Boundary terms in a cluster bound for the t–J model on the two-leg ladder at n = 5/6

Spin-½ electrons move on an infinite one-dimensional lattice with sites A and B in each cell, and the operators c are projected so that no site is doubly occupied. Each cell's bonds, with the far end's cell offset in brackets, are of two types:
  α (legs): A–A(1), B–B(1)
  β (rungs): A–B
Each site has three bonds.

  H = Σ_bonds [−t T_ij + J(S_i·S_j − (1/4) n_i n_j)],

with T_ij = Σ_σ (c†_iσ c_jσ + h.c.), n_i = n_i↑ + n_i↓ and S_i the spin at i. Here t = 1 and J = 0.4. There are n = 5/6 electrons per site, or 5/3 per cell, and e is the ground-state energy per site.

Take the cluster A0 B0 A1 B1 A2 B2, with sites numbered 1 to 6 in that order. Sites are named by position, so B1 is site B of cell 1. Which equalities between the means of equivalent operators raise its lower bound on e most, starting from equal weights?

Bounds are rounded outwards (lower ones down, upper ones up). Gaps and percentages come from the printed numbers.

Averaging a ground state over the lattice's symmetries keeps its energy and gives equivalent terms equal means. All sites are equivalent. So if a cluster operator h has the same total coefficient, for each type of term, as one cell of H − μ Σ n_i, then 2e − (5/3)μ = ⟨h⟩, which is at least the lowest level λ of h over all sectors of particle number and Sᶻ. Each bound has its own best μ, and a cluster's means refer to a mixture of the lowest states of h with the right density. The cluster has the bonds α 13 24 35 46, β 12 34 56. Equal weights give
  h = −0.5(T_13 + T_24 + T_35 + T_46) − (1/3)(T_12 + T_34 + T_56) + 0.2(S_1·S_3 + S_2·S_4 + S_3·S_5 + S_4·S_6) − 0.05(n_1 n_3 + n_2 n_4 + n_3 n_5 + n_4 n_6) + (2/15)(S_1·S_2 + S_3·S_4 + S_5·S_6) − (1/30)(n_1 n_2 + n_3 n_4 + n_5 n_6) − μ[(1/3)(n_1 + n_2 + n_3 + n_4 + n_5 + n_6)],
and e ≥ −0.6875 at μ ≈ 1.41. The largest sector has 90 states. Some of the means that should agree are (uncertified)
  T_12 0.286, T_34 0.144;
  S_1·S_2 0.026, S_3·S_4 −0.035;
  n_1 n_2 0.679, n_3 n_4 0.642;
  n_1 0.840, n_3 0.821.

Upper bounds come from trial states. Uncorrelated sites, filled at random, have energy −5/48. A Fermi sea with one fixed spin direction on each site in a tripled cell (a net spin of 0.25 per site, densities that differ by up to 0.29 on equivalent sites) gives e ≤ −0.4627. Matrix-product states of bond dimension 16, 40 and 100 give e ≤ −0.6083, −0.6163 and −0.6189. A gap is the distance from a lower bound to −0.6189, relative to the energy −5/48 + 0.6189 ≈ 0.5147 gained over the uncorrelated sites.

If operators F and G are equivalent in the lattice, a multiple of F − G may be added to h, and the best one forces ⟨F⟩ = ⟨G⟩. Below, operators are averaged over the permutations generated by (1 2)(3 4)(5 6) and (1 5)(2 6). We write S_ij = ½ c†_i σ c_j + h.c. (σ being the Pauli matrices). For the five types of operator whose means disagree most, among simple ones on up to three orbitals, imposing just the most violated relation gives
  n_3 T_12 − n_1 T_34, with mean 0.142: e ≥ −0.6845;
  T_12 − T_34, with mean 0.142: e ≥ −0.6845;
  S_3·S_14 − S_1·S_23, with mean 0.096: e ≥ −0.6772;
  S_1·S_2 − S_3·S_4, with mean 0.061: e ≥ −0.6848;
  n_1 n_2 − n_3 n_4, with mean 0.037: e ≥ −0.6871.
Each step below makes such trials and keeps the best, reoptimizing all coefficients. An arrow is a translation, and ~ another symmetry.
step | F | G | their sites | ⟨F⟩, ⟨G⟩ before | both after | lower bound | its rise as a share of the starting gap
1 | S_3·S_14 | S_1·S_23 | A1 A0 B1 ~ A0 B0 A1 | −0.013, −0.109 | −0.080 | −0.6772 | 15%
2 | T_34 | T_12 | A1 B1 → A0 B0 | 0.311, 0.225 | 0.259 | −0.6733 | 5.7%
3 | S_3·S_12 | S_1·S_34 | A1 A0 B0 ~ A0 A1 B1 | −0.042, −0.065 | −0.054 | −0.6715 | 2.6%
4 | n_1 | n_3 | A0 → A1 | 0.836, 0.829 | 0.833 | −0.6714 | 0.1%
5 | S_1·S_24 | S_3·S_24 | A0 B0 B1 ~ A1 B0 B1 | 0.020, −0.013 | −0.021 | −0.6703 | 1.6%
6 | n_1 S_3·S_4 | n_3 S_1·S_2 | A0 A1 B1 ~ A1 A0 B0 | −0.067, −0.079 | −0.072 | −0.6700 | 0.4%
7 | n_1 T_23 | n_3 T_14 | A0 B0 A1 ~ A1 A0 B1 | −0.035, −0.040 | −0.037 | −0.6692 | 1.2%
8 | S_1·S_2 | S_3·S_4 | A0 B0 → A1 B1 | −0.084, −0.088 | −0.062 | −0.6688 | 0.6%

At step 2 the largest mismatch, 0.115 between S_1·S_2 and S_3·S_4, would have gained 0.0015, against 0.0039 for the one kept. Steps 1, 3, 5, 6 and 7 bring in operators that h did not contain. Rounded to three decimals, the final certificate, at μ = 1.599, adds to h
  0.102(S_3·S_14 − S_1·S_23) − 0.223(T_34 − T_12) − 0.004(S_3·S_12 − S_1·S_34) + 0.612(n_1 − n_3) + 0.2(S_1·S_24 − S_3·S_24) + 0.576(n_1 S_3·S_4 − n_3 S_1·S_2) + 0.768(n_1 T_23 − n_3 T_14) + 0.392(S_1·S_2 − S_3·S_4).
With 0, 1, 2, … electrons the lowest levels are about 0.00, −1.81, −3.05, −3.54, −4.002, −4.003, −4.002. The proved minimum gives e ≥ [−4.0026 + 1.599 × 5/3]/2 = −0.6688.

Optimizing the weights of H's terms imposes 4 relations and gives −0.6714. Whole families add to that:
family | more relations | lower bound | share of that gap closed
+ n_k S_i·S_j | 3 | −0.6696 | 3.4%
+ S_k·S_ij | 3 | −0.6699 | 2.9%
+ n_k T_ij | 3 | −0.6705 | 1.7%
+ the families on up to three orbitals together | 10 | −0.6686 | 5.3%
The single families' largest mismatches at the optimized weights are n_1 S_3·S_4 −0.055 against n_3 S_1·S_2 −0.063; S_1·S_24 −0.010 against S_3·S_24 −0.018; n_1 T_23 −0.043 against n_3 T_14 −0.046.
The family n_k n_i n_j, with one relation, gains next to nothing alone and has no row. The last row took 0.1 s from a warm start, and the eight chosen relations reach 99% of its gain over their starting point.

The gap 0.0497 of the best bound splits among the terms of H by the difference of their uncertified means:
term | coefficient per site | mean in the bound | in the best trial state | part of the gap
T_ij on α bonds | −1 | 0.3103 | 0.2731 | 0.0372
S_i·S_j on α bonds | 0.4 | −0.3270 | −0.2368 | 0.0361
n_i n_j on α bonds | −0.1 | 0.6690 | 0.6781 | −0.0009
T_ij on β bonds | −0.5 | 0.2348 | 0.2129 | 0.0110
S_i·S_j on β bonds | 0.2 | −0.0472 | −0.2124 | −0.0330
n_i n_j on β bonds | −0.05 | 0.6738 | 0.6890 | −0.0008
These approximate parts add up to 0.0496.

Result: −0.6686 ≤ e ≤ −0.6189, a gap of 9.7%. The lower bound comes from adding the families on up to three orbitals together, by a separate certificate that is not shown. The best mean-field energy found, −0.4627, is too high by 0.1562 to 0.2059.